20 spin-½ fermions on Haldane's sphere at 2l = 13 with Gaussian repulsion in graphene's n = 1 level, total spin 0

N = 20 spin-½ fermions share the 14 orbitals of one Landau level on a sphere, a finite shell with l = 13/2. That is one flux quantum below the value 2l = (3/4) N − 1 of the singlet ν = 4/3 state. With n_m the number of pairs of angular momentum 2l − m (spin triplets for odd m, singlets otherwise), and Haldane's pseudopotentials V_m as coefficients,
H = 0.288 n₀ + 0.17 n₁ + 0.098 n₂ + 0.053 n₃ + 0.027 n₄ + 0.014 n₅ + 0.007 n₆ + 0.003 n₇ + 0.002 n₈ + 0.001 n₉.
These are the rounded values for exp(−r²/2) in graphene's n = 1 level (equal parts of n = 0 and n = 1), with r the chord in magnetic lengths ℓ and radius √6. There is no neutralizing background. Bound the lowest energy E with total spin S = 0.

Bounds are rounded outwards (lower ones down, upper ones up), and the certificate's constant down. Gaps come from the printed numbers.

The 14 numbers n_m ≥ 0 sum to 190, of which S(S + 1)/2 + 3N(N − 2)/8 = 135 are triplets. Spread evenly over the pair states they give 13.969, the mean energy of all 273,273 states with S = S_z = 0. The best S = 0 vector in 39,131 occupation states (61 s) gives E ≤ 13.171. Gaps to the upper bound are given as shares of the 0.798 gained below that mean.

Minimizing ⟨H⟩ over mean n_m, under conditions that every state obeys, bounds E from below. The rank-k density multipole has the square G_k = 20 + 2 Σ R_k(m) n_m ≥ 0, where the 6j symbol in R_k(m) = 14(−1)^m{13/2 13/2 13−m; 13/2 13/2 k} makes it a polynomial in x = (13 − m)(14 − m)/97.5 − 1: R₁ = x, R₂ = (195 x² + 2 x − 65)/128. The spin density gives G′_k = 60 + 2 (Σ_triplet − 3 Σ_singlet) R_k n_m ≥ 0. The eight holes form h_m = n_m − (3/7) w_m ≥ 0 pairs in a channel of w_m states, so n₀ ≥ 81/7, n₁ ≥ 225/7, n₂ ≥ 69/7 and so on.
With G₁ alone, the minimum 6.330 has n₃ ≈ 75.79, n₄ = 55 and n₅ ≈ 59.21, where R₁ ≈ 0.128, −0.077, −0.262 and G₁ = 0.
With G₁ and G₂ alone, the minimum 11.226 has n₁ ≈ 9.26, n₂ = 55, n₃ ≈ 80.41 and n₁₃ ≈ 45.33, where R₂ ≈ 0.050, −0.312, −0.481, 1.000 and G₁ = G₂ = 0.
With G₁, …, G₃ alone, the minimum 12.971 has n₁ ≈ 64.20, n₃ ≈ 18.71, n₄ ≈ 33.71, n₇ ≈ 52.09 and n₁₀ ≈ 21.29, where R₃ ≈ −0.356, −0.221, 0.093, 0.411, −0.356 and G₁ = G₂ = G₃ = 0.
With G₁, …, G₄ alone, the minimum 13.009 has n₀ ≈ 5.32, n₁ ≈ 54.32, n₃ ≈ 14.41, n₄ ≈ 49.68, n₇ ≈ 45.93 and n₁₁ ≈ 20.34, where R₄ ≈ 0.234, −0.485, 0.295, 0.387, −0.378, 0.442 and G₁ = G₂ = G₃ = G₄ = 0.
Each row gives the bound, and the multipole that its minimum violates most (relative to its constant term), both from unrounded n_m.
conditions | E ≥ | gap | worst multipole | time
G_k, k ≤ 1 | 6.330 | 857% | G₂ = −156 | 1 ms
G_k, k ≤ 2 | 11.226 | 244% | G₃ = −162 | 2 ms
G_k, k ≤ 3 | 12.971 | 25% | G₄ = −43 | 3 ms
G_k, k ≤ 4 | 13.009 | 20% | G′₄ = −124 | 3 ms
G_k, k ≤ 5 | 13.016 | 19% | G′₄ = −91 | 3 ms
G_k, k ≤ 6 | 13.020 | 19% | G₇ = −43 | 6 ms
G_k, k ≤ 8 | 13.041 | 16% | G₁₁ = −16 | 5 ms
G_k, k ≤ 10 | 13.041 | 16% | G₁₁ = −16 | 4 ms
G_k, k ≤ 12 | 13.046 | 16% | G′₄ = −44 | 5 ms
G_k, k ≤ 13 | 13.047 | 16% | G′₄ = −40 | 5 ms
all G_k, G′_k | 13.053 | 15% | all ≥ 0 | 10 ms
+ holes | 13.076 | 12% | all ≥ 0 | 20 ms
Onsager's choice, subtracting the potential's own multipole expansion, gives 12.993 (gap 22%).

A rounded certificate for the full linear program subtracts
0.0759 G₁ + 0.0455 G₂ + 0.0111 G₃ + 0.0001 G₆ + 0.0002 G₈ + 0.0059 h₀ + 0.0004 h₂ + 0.0008 h₅ + 0.0012 h₆ + 0.0005 h₈ + 0.0001 h₁₁ + 0.0004 h₁₂ + 0.0003 (triplets − 135)
from H, leaving the constant −2.514572 and pair energies ≥ 0.082035. So E ≥ 190·0.082035 − 2.514572 ≥ 13.072. The best trial state's excess of 0.099 over that sits, by unrounded values, in G₃ (48%) and G₂ (38%), with the other 14% in smaller terms. The unrounded certificate, which isn't printed, proves the stronger 13.076.

For cubic O, O†O + OO† has no three-body part, so it constrains the n_m too. Its positivity for O = a†a†a† (T1: 34 blocks up to 5×5, 60 ms) leaves the bound as it is. Adding O = a†a†a (T2: 39 blocks up to 14×14, 0.2 s) gives 13.119 (gap 6.5%). In all, 13.119 ≤ E ≤ 13.171, with the lower bound from the run with T2, whose own certificate isn't printed.

The mean n_m for m ≤ 9 at each optimum, and the structure factor from all the unrounded n_m (uncertified):
m | x | spread evenly | linear program | + T1, T2 | best trial
0 | 0.87 | 14.14 | 11.57 | 11.57 | 11.59
1 | 0.60 | 37.09 | 35.09 | 34.34 | 35.95
2 | 0.35 | 12.05 | 9.86 | 14.26 | 11.78
3 | 0.13 | 31.15 | 38.22 | 33.74 | 33.93
4 | −0.08 | 9.95 | 13.15 | 10.47 | 10.14
5 | −0.26 | 25.22 | 21.86 | 24.73 | 25.28
6 | −0.43 | 7.86 | 6.43 | 7.62 | 8.58
7 | −0.57 | 19.29 | 19.72 | 19.23 | 18.54
8 | −0.69 | 5.76 | 4.71 | 5.69 | 6.63
9 | −0.79 | 13.35 | 12.01 | 13.54 | 12.77
G_k/20 for k = 1, …, 12, linear program: 0, 0, 0, 0.72, 0.72, 0, 0.04, 0, 0.45, 0.56, 0.03, 0.53.
+ T1, T2: 0.00, 0.02, 0.09, 0.50, 0.57, 0.43, 0.33, 0.28, 0.34, 0.32, 0.34, 0.32.
Best trial: 0.00, 0.04, 0.21, 0.42, 0.41, 0.31, 0.25, 0.23, 0.26, 0.31, 0.37, 0.41.

The same conditions, spin by spin:
S | E ≥ | E ≤
0 | 13.119 | 13.171
1 | 13.120 | 13.174
2 | 13.121 | 13.168
3 | 13.123 | 13.188
4 | 13.134 | 13.199
No spin is excluded for the ground state. A Zeeman term −B S_z forces S = 4 when B > 0.076.